Conserved strings in eight Majorana fermions with six couplings

The γᵢ are Hermitian, with γᵢγⱼ + γⱼγᵢ = 2δᵢⱼ, and act on 16 states, of both fermion parities. A string is a Hermitian product such as iγ₁γ₂, and squares to 1. Find the lowest eigenvalue E₀, and the next, of
  (a) H = iγ₅γ₆ − 2γ₁γ₂γ₄γ₇ − 2γ₁γ₂γ₄γ₈ + 2γ₂γ₃γ₄γ₈ + 2γ₃γ₅γ₆γ₈ + γ₄γ₆γ₇γ₈
  (b) H = iγ₅γ₆ + γ₁γ₂γ₄γ₇ − γ₁γ₂γ₄γ₈ + γ₂γ₃γ₄γ₈ − γ₃γ₅γ₆γ₈ + γ₄γ₆γ₇γ₈
  (c) H = 2iγ₅γ₆ + 4γ₁γ₂γ₄γ₇ − 4γ₁γ₂γ₄γ₈ − 4γ₂γ₃γ₄γ₈ − 3γ₃γ₅γ₆γ₈ − γ₄γ₆γ₇γ₈
  (d) H = iγ₅γ₆ + γ₁γ₂γ₄γ₇ + 4γ₁γ₂γ₄γ₈ + 3γ₂γ₃γ₄γ₈ + 3γ₃γ₅γ₆γ₈ + 2γ₄γ₆γ₇γ₈

Lower bounds are rounded down. Percentages come from the rounded numbers as printed.

(a) A sum Σ aP of mutually anticommuting strings squares to Σ a², so it is at least −√(Σ a²). Splitting the terms into such groups,
  iγ₅γ₆ + γ₄γ₆γ₇γ₈ ≥ −√(1 + 1) = −√2
  −2γ₁γ₂γ₄γ₈ + 2γ₂γ₃γ₄γ₈ ≥ −√(4 + 4) = −2√2
  −2γ₁γ₂γ₄γ₇ + 2γ₃γ₅γ₆γ₈ ≥ −4 (term by term)
and E₀ ≥ −4 − 3√2 ≥ −8.2427.

The independent strings q₁ = γ₁γ₃γ₇γ₈ and q₂ = γ₁γ₂γ₃γ₄γ₅γ₆γ₇γ₈ commute with each other and with every term, so each can be set to ±1. Since γ₂γ₃γ₄γ₈ = −q₁·γ₁γ₂γ₄γ₇, γ₃γ₅γ₆γ₈ = q₂·γ₁γ₂γ₄γ₇,
  H = iγ₅γ₆ + γ₄γ₆γ₇γ₈ + (−2 − 2q₁ + 2q₂)γ₁γ₂γ₄γ₇ − 2γ₁γ₂γ₄γ₈.
Here iγ₅γ₆ and γ₄γ₆γ₇γ₈ anticommute, and γ₁γ₂γ₄γ₇ and γ₁γ₂γ₄γ₈ anticommute, while the two groups commute. In a sector both groups and their product are traceless, so each gives a square root with either sign.

Each row is a sector. Its lowest level is the constant, if any, minus the length of each vector of coefficients.
q₁ q₂ | coefficients of iγ₅γ₆, γ₄γ₆γ₇γ₈ | coefficients of γ₁γ₂γ₄γ₇, γ₁γ₂γ₄γ₈ | lowest level
+ + | (1, 1) | (−2, −2) | −3√2 ≈ −4.243
+ − | (1, 1) | (−6, −2) | −√2 − 2√10 ≈ −7.739
− + | (1, 1) | (2, −2) | −3√2 ≈ −4.243
− − | (1, 1) | (−2, −2) | −3√2 ≈ −4.243

Each choice of the q's and of the roots' signs holds one state. So E₀ = −√2 − 2√10 ≈ −7.7388, with one state. The next level is √2 − 2√10, from a positive root in the row (+ −), and the gap is 2√2 ≈ 2.8284. The first bound was 6.5% too low.

(b) Grouping the terms,
  iγ₅γ₆ + γ₄γ₆γ₇γ₈ ≥ −√(1 + 1) = −√2
  −γ₁γ₂γ₄γ₈ + γ₂γ₃γ₄γ₈ ≥ −√(1 + 1) = −√2
  γ₁γ₂γ₄γ₇ − γ₃γ₅γ₆γ₈ ≥ −2 (term by term)
and E₀ ≥ −2 − 2√2 ≥ −4.8285.

As before,
  H = iγ₅γ₆ + γ₄γ₆γ₇γ₈ + (1 − q₁ − q₂)γ₁γ₂γ₄γ₇ − γ₁γ₂γ₄γ₈.

q₁ q₂ | coefficients of iγ₅γ₆, γ₄γ₆γ₇γ₈ | coefficients of γ₁γ₂γ₄γ₇, γ₁γ₂γ₄γ₈ | lowest level
+ + | (1, 1) | (−1, −1) | −2√2 ≈ −2.828
+ − | (1, 1) | (1, −1) | −2√2 ≈ −2.828
− + | (1, 1) | (1, −1) | −2√2 ≈ −2.828
− − | (1, 1) | (3, −1) | −√2 − √10 ≈ −4.576

Each choice of the q's and of the roots' signs holds one state. So E₀ = −√2 − √10 ≈ −4.5765, with one state. The next level is −2√2, and the gap is −√2 + √10 ≈ 1.7481. The first bound was 5.5% too low.

(c) Grouping the terms,
  2iγ₅γ₆ − γ₄γ₆γ₇γ₈ ≥ −√(4 + 1) = −√5
  −4γ₁γ₂γ₄γ₈ − 4γ₂γ₃γ₄γ₈ ≥ −√(16 + 16) = −4√2
  4γ₁γ₂γ₄γ₇ − 3γ₃γ₅γ₆γ₈ ≥ −7 (term by term)
and E₀ ≥ −7 − 4√2 − √5 ≥ −14.8930.

As before,
  H = 2iγ₅γ₆ − γ₄γ₆γ₇γ₈ + (4 + 4q₁ − 3q₂)γ₁γ₂γ₄γ₇ − 4γ₁γ₂γ₄γ₈.

q₁ q₂ | coefficients of iγ₅γ₆, γ₄γ₆γ₇γ₈ | coefficients of γ₁γ₂γ₄γ₇, γ₁γ₂γ₄γ₈ | lowest level
+ + | (2, −1) | (5, −4) | −√5 − √41 ≈ −8.639
+ − | (2, −1) | (11, −4) | −√5 − √137 ≈ −13.941
− + | (2, −1) | (−3, −4) | −5 − √5 ≈ −7.236
− − | (2, −1) | (3, −4) | −5 − √5 ≈ −7.236

Each choice of the q's and of the roots' signs holds one state. So E₀ = −√5 − √137 ≈ −13.9408, with one state. The next level is √5 − √137, from a positive root in the row (+ −), and the gap is 2√5 ≈ 4.4721. The first bound was 6.8% too low.

(d) Grouping the terms,
  iγ₅γ₆ + 2γ₄γ₆γ₇γ₈ ≥ −√(1 + 4) = −√5
  4γ₁γ₂γ₄γ₈ + 3γ₂γ₃γ₄γ₈ ≥ −√(16 + 9) = −5
  γ₁γ₂γ₄γ₇ + 3γ₃γ₅γ₆γ₈ ≥ −4 (term by term)
and E₀ ≥ −9 − √5 ≥ −11.2361.

As before,
  H = iγ₅γ₆ + 2γ₄γ₆γ₇γ₈ + (1 − 3q₁ + 3q₂)γ₁γ₂γ₄γ₇ + 4γ₁γ₂γ₄γ₈.

q₁ q₂ | coefficients of iγ₅γ₆, γ₄γ₆γ₇γ₈ | coefficients of γ₁γ₂γ₄γ₇, γ₁γ₂γ₄γ₈ | lowest level
+ + | (1, 2) | (1, 4) | −√5 − √17 ≈ −6.359
+ − | (1, 2) | (−5, 4) | −√5 − √41 ≈ −8.639
− + | (1, 2) | (7, 4) | −√5 − √65 ≈ −10.298
− − | (1, 2) | (1, 4) | −√5 − √17 ≈ −6.359

Each choice of the q's and of the roots' signs holds one state. So E₀ = −√5 − √65 ≈ −10.2983, with one state. The next level is −√5 − √41, and the gap is −√41 + √65 ≈ 1.6591. The first bound was 9.1% too low.